A lower bound worked in full for KSH, (4e, 4o)

The model geometry is Cs, with these bond lengths in Å: K–S 2.82; S–H 1.35. Angle: H–S–K 96°. H is the Coulomb Hamiltonian of 4 electrons in the 4 natural orbitals of a ¹A′ CASSCF/def2-SVP solution, with 16 inner orbitals (13 a′, 3 a″) kept full.

Orbitals (Cs labels; main atomic weights; outer means beyond the valence shells):
1 (a″): S 3pπ
2 (a′): on S; S 3p 87%, S 3s 11%
3 (a″), 4 (a′): outer S d

With E_pq = Σ_σ a†_pσ a_qσ, and leaving out the constant energy of the nuclei and inner orbitals, H = Σ h_pq E_pq + ½ Σ (pq|rs)(E_pq E_rs − δ_qr E_ps). The integrals below, rounded to whole millihartrees (mEh), define this finite model, whose lower bounds say nothing about the continuum. Those not related to them by permutation symmetry are zero.
h₁₁ = −1454, h₂₂ = −1539, h₃₃ = −759, h₄₄ = −739, h₁₃ = −160, h₂₄ = −169
(11|11) = 437, (22|22) = 475, (33|33) = 487, (44|44) = 512, (11|22) = 395, (11|33) = 433, (11|44) = 421, (22|33) = 453, (22|44) = 476, (33|44) = 464
(12|12) = 30, (13|13) = 75, (14|14) = 43, (23|23) = 77, (24|24) = 101, (34|34) = 18
(11|13) = 39, (11|24) = 28, (12|14) = −14, (12|23) = 33, (12|34) = 8, (13|22) = 77, (13|24) = 53, (13|33) = 73, (13|44) = 67, (14|23) = −24, (14|34) = 6, (22|24) = 100, (23|34) = 13, (24|33) = 70, (24|44) = 100

Enclose its lowest singlet energy E by a trial state and a certificate short enough to check.

Energy bounds are rounded outwards (lower ones down, upper ones up), and floors on eigenvalues and the certificate's constant are rounded down. Gaps come from the printed energies.

The determinant Φ with occupations |2200⟩ has E₀ = 2h₁₁ + 2h₂₂ + (11|11) + (22|22) + 4(11|22) − 2(12|12) = −3554. These orthogonal functions have its spin:
E₃₁E₄₂Φ, with squared norm 4 and coupling to Φ 4(13|24) − 2(14|23) = 260
E₄₂²Φ/2, with coupling to Φ (24|24) = 101, lies −2h₂₂ + 2h₄₄ − (22|22) + (44|44) − 4(11|22) + 4(11|44) + 2(12|12) − 2(14|14) = 1715 above it
E₃₂²Φ/2, with coupling to Φ (23|23) = 77
E₃₁²Φ/2, with coupling to Φ (13|13) = 75
E₄₁²Φ/2, with coupling to Φ (14|14) = 43
On Φ and these, H − E₀ has the lower triangle [0; 260, 7188; 101, 196, 1715; 77, 32, 18, 1634; 75, 196, 0, 30, 1578; 43, 32, 30, 0, 18, 1687]. The coefficients 1, −0.03, −0.05, −0.04, −0.04, −0.02 give E ≤ −3554 − 21.5789/1.0097 ≤ −3575.37. Full CI, which is numerically exact, gives E ≤ −3576.304, so the correlation energy E₀ − E is 22.304 mEh.

On 4 electrons, H is a sum over pairs of K = (h + h′)/3 + v, where h and h′ act on the pair's two electrons and v is their repulsion. A singlet has on average 3 singlet and 3 triplet pairs. Each costs at least K's lowest eigenvalue for its spin (the D condition). The normalized pair 11 has 2×(−1454)/3 + 437 = −532.3, and 12 has (−1454 − 1539)/3 + 395 ± 30. Here are K's blocks, as rounded lower triangles, each with a floor on its eigenvalues that was proved by exact elimination.
Singlet 11, 13, 22, 24, 33, 44: [−532.3; −20.3, −229.7; 30.0, 46.7, −551.0; −19.8, −16.0, 61.8, −182.3; 75.0, 27.8, 77.0, 18.4, −19.0; 43.0, 8.5, 101.0, 61.8, 18.0, 19.3] ≥ −596.5
Singlet 12, 14, 23, 34: [−572.7; −42.3, −267.0; 56.7, 61.0, −236.0; 29.0, 19.7, 26.7, −17.3] ≥ −591.7
Triplet 12, 14, 23, 34: [−632.7; −14.3, −353.0; 9.3, −45.0, −390.0; 77.0, 7.7, −0.7, −53.3] ≥ −643.8
Triplet 13, 24: [−379.7; 32.0, −384.3] ≥ −414.1
So E ≥ −3×596.5 − 3×643.8 = −3720.9, a gap of 648% of the correlation energy.

Holes give the Q condition. The full shell has the Fock elements F₁₁ = −1454 + 437 + 2×395 − 30 + 2×433 − 75 + 2×421 − 43 = 1333, F₂₂ = −1539 + 475 + 2×395 − 30 + 2×453 − 77 + 2×476 − 101 = 1376, F₃₃ = −759 + 487 + 2×433 − 75 + 2×453 − 77 + 2×464 − 18 = 2258, F₄₄ = −739 + 512 + 2×421 − 43 + 2×476 − 101 + 2×464 − 18 = 2333, F₁₃ = 201 and F₂₄ = 228, and the energy tr(h + F) = 2809. Its 4 holes have −F for h and the same repulsion, and form 3 singlet and 3 triplet pairs.
Singlet 11, 13, 22, 24, 33, 44: [−451.7; −39.6, −689.0; 30.0, 46.7, −442.3; −19.8, −16.0, 33.9, −659.3; 75.0, 8.5, 77.0, 18.4, −1018.3; 43.0, 8.5, 101.0, 33.9, 18.0, −1043.3] ≥ −1064.4
Singlet 12, 14, 23, 34: [−478.0; −62.0, −758.0; 43.0, 61.0, −681.3; 29.0, 6.0, 7.0, −1048.3] ≥ −1050.2
Triplet 12, 14, 23, 34: [−538.0; −34.0, −844.0; 23.0, −45.0, −835.3; 77.0, −6.0, 19.0, −1084.3] ≥ −1096.0
Triplet 13, 24: [−839.0; 32.0, −861.3] ≥ −884.1
So E ≥ 2809 − 3×1064.4 − 3×1096.0 = −3672.2, a gap of 430%.

Subtracting squares first does better. Let γ_pq = ⟨E_pq⟩ and Γ_pq,rs = Σ_στ ⟨a†_pσ a†_qτ a_sτ a_rσ⟩ = Γ_qp,sr = Γ_rs,pq in a real state, so that ⟨H⟩ = Σ h_pq γ_pq + ½ Σ (pr|qs) Γ_pq,rs. ‖B‖² is ⟨B†B⟩ summed over any spin components, P†_pq = a†_p↑a†_q↓ + a†_q↑a†_p↓ (one term if p = q), and σ_pq = a†_p σ a_q with Pauli's matrices.
s₁ = ‖σ₂₂ − 0.57σ₁₃ + 0.49σ₃₃ + 0.44σ₄₄‖² = 3γ₂₂ + 1.695γ₃₃ + 0.5808γ₄₄ − 0.6498Γ₁₃,₁₃ − 0.3249Γ₁₃,₃₁ − 3Γ₂₂,₂₂ − 0.98Γ₂₃,₂₃ − 1.96Γ₂₃,₃₂ − 0.88Γ₂₄,₂₄ − 1.76Γ₂₄,₄₂ − 0.7203Γ₃₃,₃₃ − 0.4312Γ₃₄,₃₄ − 0.8624Γ₃₄,₄₃ − 0.5808Γ₄₄,₄₄ + 2.28Γ₁₂,₂₃ + 1.14Γ₁₂,₃₂ + 1.6758Γ₁₃,₃₃ + 0.5016Γ₁₄,₃₄ + 1.0032Γ₁₄,₄₃
s₂ = ‖P†₂₂ + 0.55P†₁₁ + 0.07P†₃₃ + 0.06P†₄₄‖² = 1.311 − 0.3025γ₁₁ − γ₂₂ − 0.0049γ₃₃ − 0.0036γ₄₄ + 0.15125Γ₁₁,₁₁ + 0.5Γ₂₂,₂₂ + 0.00245Γ₃₃,₃₃ + 0.0018Γ₄₄,₄₄ + 0.55Γ₁₁,₂₂ + 0.0385Γ₁₁,₃₃ + 0.033Γ₁₁,₄₄ + 0.07Γ₂₂,₃₃ + 0.06Γ₂₂,₄₄ + 0.0042Γ₃₃,₄₄
s₃ = ‖P†₂₂ − 0.96P†₁₁ + 0.76P†₂₄ + 0.48P†₁₃‖² = 3.5376 − 1.152γ₁₁ − 1.5776γ₂₂ − 0.2304γ₃₃ − 0.5776γ₄₄ + 0.9216γ₁₃ − 1.52γ₂₄ + 0.4608Γ₁₁,₁₁ + 0.2304Γ₁₃,₁₃ + 0.2304Γ₁₃,₃₁ + 0.5Γ₂₂,₂₂ + 0.5776Γ₂₄,₂₄ + 0.5776Γ₂₄,₄₂ − 0.9216Γ₁₁,₁₃ − 0.96Γ₁₁,₂₂ − 1.4592Γ₁₁,₂₄ + 0.96Γ₁₃,₂₂ + 0.7296Γ₁₃,₂₄ + 0.7296Γ₁₃,₄₂ + 1.52Γ₂₂,₂₄
s₄ = ‖E₁₂ + E₃₄ − 0.8E₄₃ − 0.55E₂₁‖² = 0.3025γ₁₁ + γ₂₂ + 0.64γ₃₃ + γ₄₄ + 1.3025Γ₁₂,₂₁ + 1.64Γ₃₄,₄₃ − 1.1Γ₁₁,₂₂ − 2.7Γ₁₃,₂₄ + 2.88Γ₁₄,₂₃ − 1.6Γ₃₃,₄₄
s₅ = ‖E₂₄ + 0.87E₁₃ + 0.12E₃₁ + 0.12E₄₂‖² = 0.0144γ₁₁ + 0.0144γ₂₂ + 0.7569γ₃₃ + γ₄₄ + 0.7713Γ₁₃,₃₁ + 1.0144Γ₂₄,₄₂ + 0.2088Γ₁₁,₃₃ + 0.4488Γ₁₂,₃₄ + 1.7688Γ₁₄,₃₂ + 0.24Γ₂₂,₄₄
s₆ = ‖E₂₃ − 0.81E₁₄ + 0.09E₃₂ − 0.07E₄₁‖² = 0.0049γ₁₁ + 0.0081γ₂₂ + γ₃₃ + 0.6561γ₄₄ + 0.661Γ₁₄,₄₁ + 1.0081Γ₂₃,₃₂ + 0.1134Γ₁₁,₄₄ − 0.2858Γ₁₂,₄₃ − 1.6326Γ₁₃,₄₂ + 0.18Γ₂₂,₃₃
s₇ = ‖P†₁₂ − 0.47P†₁₄‖² = 2.4418 − 1.2209γ₁₁ − γ₂₂ − 0.2209γ₄₄ + 0.94γ₂₄ + Γ₁₂,₁₂ + Γ₁₂,₂₁ + 0.2209Γ₁₄,₁₄ + 0.2209Γ₁₄,₄₁ − 0.94Γ₁₂,₁₄ − 0.94Γ₁₂,₄₁
s₈ = ‖σ₁₄ − 0.79σ₂₃ − 0.18σ₂₁‖² = 0.0972γ₁₁ + 1.8723γ₃₃ + 3γ₄₄ + 0.8532γ₁₃ − 0.0648Γ₁₂,₁₂ − 0.0324Γ₁₂,₂₁ − 2Γ₁₄,₁₄ − Γ₁₄,₄₁ − 1.2482Γ₂₃,₂₃ − 0.6241Γ₂₃,₃₂ + 1.08Γ₁₁,₂₄ − 0.2844Γ₁₂,₂₃ − 0.5688Γ₁₂,₃₂ + 3.16Γ₁₃,₂₄ + 1.58Γ₁₃,₄₂
s₉ = ‖E₁₃ − 0.87E₂₄ + 0.02E₄₂ − 0.02E₃₁‖² = 0.0004γ₁₁ + 0.0004γ₂₂ + γ₃₃ + 0.7569γ₄₄ + 1.0004Γ₁₃,₃₁ + 0.7573Γ₂₄,₄₂ − 0.04Γ₁₁,₃₃ + 0.0748Γ₁₂,₃₄ − 1.7408Γ₁₄,₃₂ − 0.0348Γ₂₂,₄₄

In ⟨H⟩ − 36s₁ − 384.4s₂ − 71s₃ − 104s₄ − 229s₅ − 166s₆ − 26.3s₇ − 68.2s₈ − 3s₉, these coefficients change:
constant: −1.311×384.4 − 3.5376×71 − 2.4418×26.3 ≥ −819.34
γ₁₁: −1454 + 0.3025×384.4 + 1.152×71 − 0.3025×104 − 0.0144×229 − 0.0049×166 + 1.2209×26.3 − 0.0972×68.2 − 0.0004×3 ≈ −1266.02
γ₂₂: −1539 − 3×36 + 384.4 + 1.5776×71 − 104 − 0.0144×229 − 0.0081×166 + 26.3 − 0.0004×3 ≈ −1232.93
γ₃₃: −759 − 1.695×36 + 0.0049×384.4 + 0.2304×71 − 0.64×104 − 0.7569×229 − 166 − 1.8723×68.2 − 3 ≈ −1338.36
γ₄₄: −739 − 0.5808×36 + 0.0036×384.4 + 0.5776×71 − 104 − 229 − 0.6561×166 + 0.2209×26.3 − 3×68.2 − 0.7569×3 ≈ −1360.49
γ₁₃: −320 − 0.9216×71 − 0.8532×68.2 ≈ −443.62
γ₂₄: −338 + 1.52×71 − 0.94×26.3 ≈ −254.8
Γ₁₁,₁₁: 218.5 − 0.15125×384.4 − 0.4608×71 ≈ 127.64
Γ₁₂,₁₂: 395 − 26.3 + 0.0648×68.2 ≈ 373.12
Γ₁₂,₂₁: 30 − 1.3025×104 − 26.3 + 0.0324×68.2 ≈ −129.55
Γ₁₃,₁₃: 433 + 0.6498×36 − 0.2304×71 ≈ 440.03
Γ₁₃,₃₁: 75 + 0.3249×36 − 0.2304×71 − 0.7713×229 − 1.0004×3 ≈ −109.29
Γ₁₄,₁₄: 421 − 0.2209×26.3 + 2×68.2 ≈ 551.59
Γ₁₄,₄₁: 43 − 0.661×166 − 0.2209×26.3 + 68.2 ≈ −4.34
Γ₂₂,₂₂: 237.5 + 3×36 − 0.5×384.4 − 0.5×71 = 117.8
Γ₂₃,₂₃: 453 + 0.98×36 + 1.2482×68.2 ≈ 573.41
Γ₂₃,₃₂: 77 + 1.96×36 − 1.0081×166 + 0.6241×68.2 ≈ 22.78
Γ₂₄,₂₄: 476 + 0.88×36 − 0.5776×71 ≈ 466.67
Γ₂₄,₄₂: 101 + 1.76×36 − 0.5776×71 − 1.0144×229 − 0.7573×3 ≈ −111.22
Γ₃₃,₃₃: 243.5 + 0.7203×36 − 0.00245×384.4 ≈ 268.49
Γ₃₄,₃₄: 464 + 0.4312×36 ≈ 479.52
Γ₃₄,₄₃: 18 + 0.8624×36 − 1.64×104 ≈ −121.51
Γ₄₄,₄₄: 256 + 0.5808×36 − 0.0018×384.4 ≈ 276.22
Γ₁₁,₁₃: 78 + 0.9216×71 ≈ 143.43
Γ₁₁,₂₂: 30 − 0.55×384.4 + 0.96×71 + 1.1×104 = 1.14
Γ₁₁,₂₄: −28 + 1.4592×71 − 1.08×68.2 ≈ 1.95
Γ₁₁,₃₃: 75 − 0.0385×384.4 − 0.2088×229 + 0.04×3 ≈ 12.51
Γ₁₁,₄₄: 43 − 0.033×384.4 − 0.1134×166 ≈ 11.49
Γ₁₂,₁₄: 56 + 0.94×26.3 ≈ 80.72
Γ₁₂,₂₃: 66 − 2.28×36 + 0.2844×68.2 ≈ 3.32
Γ₁₂,₃₂: 154 − 1.14×36 + 0.5688×68.2 ≈ 151.75
Γ₁₂,₃₄: 106 − 0.4488×229 − 0.0748×3 ≈ 3
Γ₁₂,₄₁: −28 + 0.94×26.3 ≈ −3.28
Γ₁₂,₄₃: −48 + 0.2858×166 ≈ −0.56
Γ₁₃,₂₂: 66 − 0.96×71 = −2.16
Γ₁₃,₂₄: 16 − 0.7296×71 + 2.7×104 − 3.16×68.2 ≈ 29.49
Γ₁₃,₃₃: 146 − 1.6758×36 ≈ 85.67
Γ₁₃,₄₂: −48 − 0.7296×71 + 1.6326×166 − 1.58×68.2 ≈ 63.45
Γ₁₄,₂₃: 16 − 2.88×104 = −283.52
Γ₁₄,₃₂: 106 − 1.7688×229 + 1.7408×3 ≈ −293.83
Γ₁₄,₃₄: 134 − 0.5016×36 ≈ 115.94
Γ₁₄,₄₃: 12 − 1.0032×36 ≈ −24.12
Γ₂₂,₂₄: 200 − 1.52×71 = 92.08
Γ₂₂,₃₃: 77 − 0.07×384.4 − 0.18×166 ≈ 20.21
Γ₂₂,₄₄: 101 − 0.06×384.4 − 0.24×229 + 0.0348×3 ≈ 23.08
Γ₃₃,₄₄: 18 − 0.0042×384.4 + 1.6×104 ≈ 182.79
Sharing each, unrounded, among its equal moments gives new integrals, and a new K.
Singlet 11, 13, 22, 24, 33, 44: [−588.73; −3.14, −537.38; 1.14, −1.53, −586.36; 1.38, 46.47, 5.05, −509.02; 12.51, −43.98, 20.21, 18.38, −355.26; 11.49, 8.49, 23.08, 81.36, 182.79, −354.56] ≥ −589.57
Singlet 12, 14, 23, 34: [−589.42; −3.75, −328.25; 3.60, −288.68, −260.91; 1.22, −28.02, 40.53, −541.61] ≥ −589.56
Triplet 12, 14, 23, 34: [−330.31; −0.47, −319.58; −0.28, 5.16, −306.47; 1.78, −3.91, −14.53, −298.58] ≥ −330.45
Triplet 13, 24: [−318.80; −16.98, −286.58] ≥ −326.11
So E ≥ −819.34 − 3×589.57 − 3×330.45 = −3579.40, a gap of 14%, and with the short trial state −3579.40 ≤ E ≤ −3575.37.

What each square buys, with the weights optimized afresh each time:
square | E ≥ with those up to it | E ≥ with all but it
s₁ | −3711.3 | −3666.9
s₂ | −3678.2 | −3697.9
s₃ | −3644.7 | −3651.0
s₄ | −3629.4 | −3603.2
s₅ | −3603.4 | −3620.7
s₆ | −3601.4 | −3600.6
s₇ | −3595.3 | −3596.6
s₈ | −3578.5 | −3595.3
s₉ | −3578.5 | −3578.5

A semidefinite program over all squares of aa, a†a† and a†a (DQG) certifies −3576.542 (a gap of 1.1%, in 0.06 s). Adding T1 and T2′, the sums of two squares of cubic operators whose three-electron terms cancel, gives −3576.305 (exact but for rounding).